The C2–C7 spin correlation in o-xylylene from density matrices under an energy cap

o-Xylylene, C₈H₈, is the planar ring C(CH₂)–C(CH₂)–CH–CH–CH–CH, numbered 1 to 6 in that order, with C7 on C1 and C8 on C2. The ring atoms lie on a circle in the yz plane, with z pointing from its centre to the middle of C1–C2 and numbers increasing from +z towards +y, and outside bonds are radial (120° angles within substituents). Its bonds, and their symmetric copies, are C1–C2 = 1.52, C2–C3 = 1.46, C3–C4 = 1.36, C4–C5 = 1.45, C1–C7 = 1.36 and C–H = 1.09 Å. Ĥ is the Coulomb Hamiltonian of 8 π electrons (48 more are frozen) in 8 orbitals: π₁² π₂² π₃² π₄² of Hartree–Fock (RHF) in cc-pVDZ, and the 4 virtual π combinations closest to the STO-3G space. Its rounded integrals define a finite-basis problem, not the continuum one. Energies are in mEh, with totals counted from E(RHF) = −307.559 Eh. The Fock levels are π₁ −504 (18% each on C1 and C2), π₂ −387 (19% each on C3 and C6), π₃ −386 (21% each on C4 and C5), π₄ −261 (22% each on C7 and C8), π₅ 143 (21% each on C7 and C8), π₆ 299 (20% each on C3 and C6), π₇ 301 (21% each on C4 and C5) and π₈ 472 (19% each on C1 and C2). Percentages are uncertified weights of orbitals on atoms and, below, of vectors in excitations i → a of the RHF determinant (only the largest are listed).

ψ is the lowest of 900 ¹A₁ states (in C₂v), and A is the C2–C7 spin correlation, the scalar product of the π spins on the two atoms, averaged over its C₂v images. Operators are projected on these states. Atomic orbitals are the valence STO-3G functions, projected on the active orbitals and Löwdin-orthogonalized. Enclose ⟨A⟩ in ψ by semidefinite programs over the 580 elements of the one- and two-electron density matrices, given the electron number N, the spin S and an upper bound U on the energy. Bounds are rounded outwards. Widths are taken from the printed bounds; other table entries, intermediate steps and diagnostics use unrounded values.

On the ¹A₁ states, verified factorizations give A₋ = −0.75 ≤ A ≤ A₊ = 0.25. Every state has ⟨O†O⟩ ≥ 0 for O ~ aa (D), a†a† (Q) and a†a (G), and ⟨O†O + OO†⟩ ≥ 0 for aaa (T1) and a†aa (T2). For O ~ a†a that keep its spin and spatial symmetry, the eigenstate ψ also obeys 12 Brillouin equations ⟨[Ĥ, O]⟩ = 0 (B) and, being the lowest, stability, ⟨[O†, [Ĥ, O]]⟩ ≥ 0 (St). So ⟨A⟩ lies between the extremes of A over all density matrices that pass these tests and have ⟨Ĥ⟩ ≤ U; no gap is needed. With U = −103.37, from full CI, verified dual solutions give these intervals, whose widths are in units of 0.0312, the distance from RHF's −2×10⁻⁵ to the uncertified true 0.0312:
conditions | largest block | seconds | energy ≥ | ⟨A⟩ | width
D and occupations ≤ 2 | 20 | 0.70 | −2067 | [−2.93, 1.81] | 150
DQ | 20 | 0.93 | −850 | [−1.88, 1.06] | 94
DQG | 32 | 2.4 | −115 | [−0.07, 0.10] | 5.4
DQG + B | 32 | 2.1 | −115 | [−0.07, 0.10] | 5.4
DQG + T1 + T2 | 256 | 99 | −103.71 | [0.017, 0.045] | 0.90
DQG + T1 + T2 + B | 256 | 100 | −103.71 | [0.017, 0.045] | 0.90

B removes under 3% of the DQG width. It cannot raise the energy bound, since the relaxed set is closed under orbital rotations. T1 and T2 take the distance from that bound to U from 11.63 to 0.34, for which a square-root law predicts a width of 0.17×√(0.34/11.63) ≈ 0.029; it is 0.028. Keeping occupations between 0 and 2, DQG + B gives [−0.10, 0.11] without D, [−0.08, 0.11] without Q and [−1.88, 1.05] without G.

On states of this N and S, with the squares O†O sorted by O's spin, the DQG certificates read, with rounded multipliers, A + 0.07 ⪰ 0.00490(U − Ĥ) + squares, whose mean in ψ includes 45% from singlet G, 32% from triplet G and 11% from singlet D; and 0.10 − A ⪰ 0.00221(U − Ĥ) + squares, whose mean in ψ includes 32% from singlet G, 26% from singlet D and 22% from singlet Q. DQG's extreme one-electron density matrices (uncertified) differ most in:
element | at the minimum | in ψ | at the maximum
π₄ | 1.862 | 1.874 | 1.782
π₅ | 0.146 | 0.134 | 0.224
π₃–π₅ | 0.028 | 0.018 | −0.033
π₄–π₇ | 0.029 | 0.017 | −0.027
The minimum has |⟨[Ĥ, O]⟩| = 5.3 for the rotation of π₃ into π₅, and a violated doublet T2 condition, led by a†(π₅) a(π₄) a(π₆). The maximum has |⟨[Ĥ, O]⟩| = 7.7 for the rotation of π₄ into π₈, and a violated doublet T2 condition, led by a†(π₃) a(π₂) a(π₆).

Looser caps give these intervals, beside the extremes over genuine states under the same cap:
cap U | all ¹A₁ states (uncertified) | DQG | DQG + B | DQG + B + St
none | – | [A₋, A₊] | [A₋, A₊] | [A₋, A₊]
0 (RHF) | [−0.32, 0.18] | [−0.37, 0.20] | [−0.37, 0.19] | [−0.37, 0.19]
−93.8 (CISD) | [−0.05, 0.09] | [−0.11, 0.12] | [−0.11, 0.12] | [−0.11, 0.12]
−103.37 (full CI) | [0.0292, 0.0331] | [−0.07, 0.10] | [−0.07, 0.10] | [−0.07, 0.10]

The RHF value, −0.00002, is first excluded by DQG + T1 + T2, and that proves that correlation in this space raises ⟨A⟩ by 0.017 to 0.046. ⟨A⟩ is positive, as DQG + T1 + T2 is the first to prove; RHF has it wrong.